A Delsarte–Yudin test of 2 mutually unbiased bases in dimension 8 as a ground state of exp(−r²) on ℂP⁷

N = 16 pure states of a system with 8 levels act as classical particles. Unit vectors x and y have the distance r = √(1 − |⟨x,y⟩|²). The energy E sums exp(−r²) over all 120 pairs, and E₀ is its minimum. The candidate is 2 of the 9 mutually unbiased bases that are known to exist here.

Bounds are rounded outwards (lower ones down, upper ones up). Unlike other decimals, differences from a bound (also as percentages) use its printed value.

A vector is orthogonal to the 7 others of its basis, and has squared overlap 1/8 with the 8 in other bases.

With t = |⟨x,y⟩|², a pair has f(t) = exp(t − 1). The zonal polynomials of ℂP⁷ are P₁ = (8t − 1)/7, P₂ = (45t² − 18t + 1)/28, P₃ = (220t³ − 165t² + 30t − 1)/84, … Decimals are calculated from unrounded values, and then rounded.
t | partners n | f | P₁ | P₂ | P₃
0 | 7 | 0.3678794 | −1/7 | 1/28 | −1/84
1/8 | 8 | 0.416862 | 0 | −5/256 | 11/1536
So E/N = ½ Σ n f = 2.955026. The candidate's structure factors S_k = 1 + Σ n P_k are S₁ = 0, S₂ = 35/32, S₃ = 187/192, so it's a 1-design. Any configuration's S_k are sums of squares, and for h = Σ c_k P_k,
2E/N = 16c₀ − h(1) + Σ n (f − h) + Σ_(k≥1) c_k S_k.
A bound needs h ≤ f and c₁, c₂, … ≥ 0.

Interpolating f at its own 0, 1/8, 1/8 gives Newton coefficients 0.3678794, 0.3918606, 0.2000111, and h = 0.4192927 + 0.3910057 P₁ + 0.1244514 P₂. It proves E₀/N ≥ 2.88696, and misses the candidate by (c₂S₂)/2 ≈ 0.0681.

With S₁ = 0 the 15 partners have the mean t = 1/15, so Jensen's inequality suggests a tangent there. At t = 1/15, f = 0.3932407 and f′ = 0.3932407, so the tangent is h = 0.4161798 + 0.3440856 P₁. The slack f − h = (t − 1/15)² f⁽²⁾(ξ)/2 is nonnegative, like every derivative of f. Hence E₀/N ≥ (16c₀ − h(1))/2 ≈ (16 × 0.4161798 − 0.7602654)/2, and
2.94930 ≤ E₀/N ≤ 2.95503.

These bounds differ by 0.00573, which is 3.0% of the 0.191 saved over random positions. Of the slack, 52.3% comes from t = 0 and 47.7% from t = 1/8. The candidate is not a ground state: numerical descent reaches a verified E/N ≤ 2.94931, which is below the candidate's E/N by 0.00572, or over 99% of the gap. So 2.94930 ≤ E₀/N ≤ 2.94931.